Classical spins with Dzyaloshinskii–Moriya, off-diagonal and single-ion terms on the simple cubic lattice, with J₁, D₁, Γ₂ and A

The infinite simple cubic lattice consists of the integer points (x, y, z), with metric R² = x² + y² + z². Each site has a classical unit vector S in three dimensions, and each pair of class 1 has the energy J₁ S·S′ + D₁ n·(S×S′) and each pair of class 2 has the energy −Γ₂ n_αn_β(S_αS′_β + S_βS′_α). For the separation (x, y, z) from S to S′, n is the shortest integer vector along it, and α, β are the axes on which n is not zero. Each site adds A S_z².

class | R² | example | pairs per site
1 | 1 | (0,0,0) to (1,0,0) | 3
2 | 2 | (0,0,0) to (1,1,0) | 6

Bound the ground-state energy per site, E₀, for (J₁, D₁, Γ₂, A) = (−4, −2, −2, 3), (6, 5, −3, −1), (5, 5, −1, 3) and (−2, −4, −1, −3).

Decimal bounds are rounded outwards (lower ones down, upper ones up). Gaps come from the printed bounds.

The Luttinger–Tisza method relaxes |S| = 1 on every site to ⟨|S|²⟩ = 1 on average. The energy is then a quadratic form in Fourier modes, so E₀ ≥ min λ(k), where λ is the lowest eigenvalue of Λ = ½ Σ M e^(ik·r), summed over the separations r, with M the matrix of a bond S·MS′ (and twice the single-ion matrix at r = 0). Here k·r = ux + vy + wz. The nonzero upper entries are
Λ(x,x) = Λ(y,y) = J₁(cos u + cos v + cos w)
Λ(x,y) = D₁ i sin w + 2Γ₂ sin u sin v
Λ(x,z) = −D₁ i sin v + 2Γ₂ sin u sin w
Λ(y,z) = D₁ i sin u + 2Γ₂ sin v sin w
Λ(z,z) = J₁(cos u + cos v + cos w) + A

Symmetric points of the zone, with some exact eigenvalues, are:
k₁ = (0°, 0°, 0°): 3J₁ (×2), 3J₁ + A
k₂ = (180°, 0°, 0°): J₁ (×2), J₁ + A
k₃ = (0°, 0°, 180°): J₁ (×2), J₁ + A
k₄ = (180°, 180°, 0°): −J₁ (×2), A − J₁
k₅ = (180°, 0°, 180°): −J₁ (×2), A − J₁
k₆ = (180°, 180°, 180°): −3J₁ (×2), A − 3J₁

For (−4, −2, −2, 3), the largest singular value of M is √20 in class 1 and 2 in class 2, and the single-ion term is at least 0, so term by term E₀ ≥ −3·√20 − 6·2 ≥ −25.42.
In floating point, λ = −12, −4, −4, 4, 4, 12 at the symmetric points. The least found is −12.4721, at k = (0°, 0°, 26.6°). A grid of N steps along each reciprocal period misses at most B(2π/N)²/8, where B sums bounds on Λ's second derivatives in those phases. With B = 36, the grids N = 8, 64, 8192 (refined only where needed, in interval arithmetic) have the least λ = −12.2426, −12.4705, −12.4721, and so prove E₀ ≥ −15.1, −12.514, −12.4722, in 0.2 s.
Coplanar spins, optimized in the 8-site cell with periods (1,0,0), (0,1,0), (0,0,8) (directions not listed), have energies per site, coupling by coupling, of (−10.8284, −1.4142, 0, 0) and E ≤ −12.2426. Coplanar spins at azimuth k·r on the site at r, with k = (0°, 0°, 26.6°), all at polar angle 90° (as whenever none is given), turning right-handedly about (0,0,1) and averaged over a common phase, have energies (−11.5766, −0.8955, 0, 0) and E ≤ −12.4721. So −12.4722 ≤ E₀ ≤ −12.4721. Relative to the size of the upper bound, the gaps were 104% (terms) and 0.00080% (Luttinger–Tisza, all from the grid and rounding).

For (6, 5, −3, −1), the largest singular value of M is √61 in class 1 and 3 in class 2, and the single-ion term is at least −1, so term by term E₀ ≥ −3·√61 − 6·3 − 1 ≥ −42.44.
Here λ = 17, 5, 5, −7, −7, −19 at the symmetric points. The least found is −20.3492, at k = (180°, 140.5°, 180°). With B = 54, the grids N = 8, 64, 8192 have the least λ = −20.3134, −20.3492, −20.3492, and so prove E₀ ≥ −24.5, −20.415, −20.3493, in 0.3 s. The eigenvector there is elliptical, with axis ratio 0.85.
Coplanar spins, optimized in the 8-site cell with periods (1,1,0), (1,−1,0), (1,0,4) (directions not listed), have energies (−16.2426, −3.5355, 0, 0) and E ≤ −19.7781. Coplanar spins with k = (180°, −140.2°, 180°), turning right-handedly about (0,1,0) and averaged over a common phase, have energies (−16.6097, −3.2005, 0, −1/2) and E ≤ −20.3102. So −20.3493 ≤ E₀ ≤ −20.3102. The gaps were 109% (terms) and 0.19% (Luttinger–Tisza).

For (5, 5, −1, 3), the largest singular value of M is √50 in class 1 and 1 in class 2, and the single-ion term is at least 0, so term by term E₀ ≥ −3·√50 − 6·1 ≥ −27.22.
Here λ = 15, 5, 5, −5, −5, −15 at the symmetric points. The least found is −17.0711, at k = (180°, 180°, 135°). With B = 36, the grids N = 8, 64, 8192 each have the least λ = −17.07107, and so prove E₀ ≥ −19.9, −17.115, −17.0711, in 0.1 s.
Coplanar spins with k = (180°, 180°, −135°), turning right-handedly about (0,0,1) and averaged over a common phase, have energies (−13.5355, −3.5355, 0, 0) and E ≤ −17.0710. So −17.0711 ≤ E₀ ≤ −17.0710. The gaps were 59% (terms) and 0.00059% (Luttinger–Tisza, all from the grid and rounding).

For (−2, −4, −1, −3), the largest singular value of M is √20 in class 1 and 1 in class 2, and the single-ion term is at least −3, so term by term E₀ ≥ −3·√20 − 6·1 − 3 ≥ −22.42.
Here λ = −9, −5, −5, −1, −1, 3 at the symmetric points. The least found is −10.3037, at k = (46.8°, 46.8°, 0°). With B = 24, the grids N = 8, 64, 8192 have the least λ = −10.3006, −10.3018, −10.30366, and so prove E₀ ≥ −12.2, −10.331, −10.3037, in 0.8 s. The eigenvector there is elliptical, with axis ratio 0.62.
Coplanar spins, optimized in the 8-site cell with periods (1,0,1), (0,1,1), (2,3,−3) (directions not listed), have energies (−4.1587, −4.3490, 0.6796, −1.7482) and E ≤ −9.5763. Coplanar spins with k = (0°, 63.4°, 0°), turning right-handedly about (0,1,0) and averaged over a common phase, have energies (−4.8955, −3.5766, 0, −3/2) and E ≤ −9.9721. So −10.3037 ≤ E₀ ≤ −9.9721. The gaps were 125% (terms) and 3.3% (Luttinger–Tisza).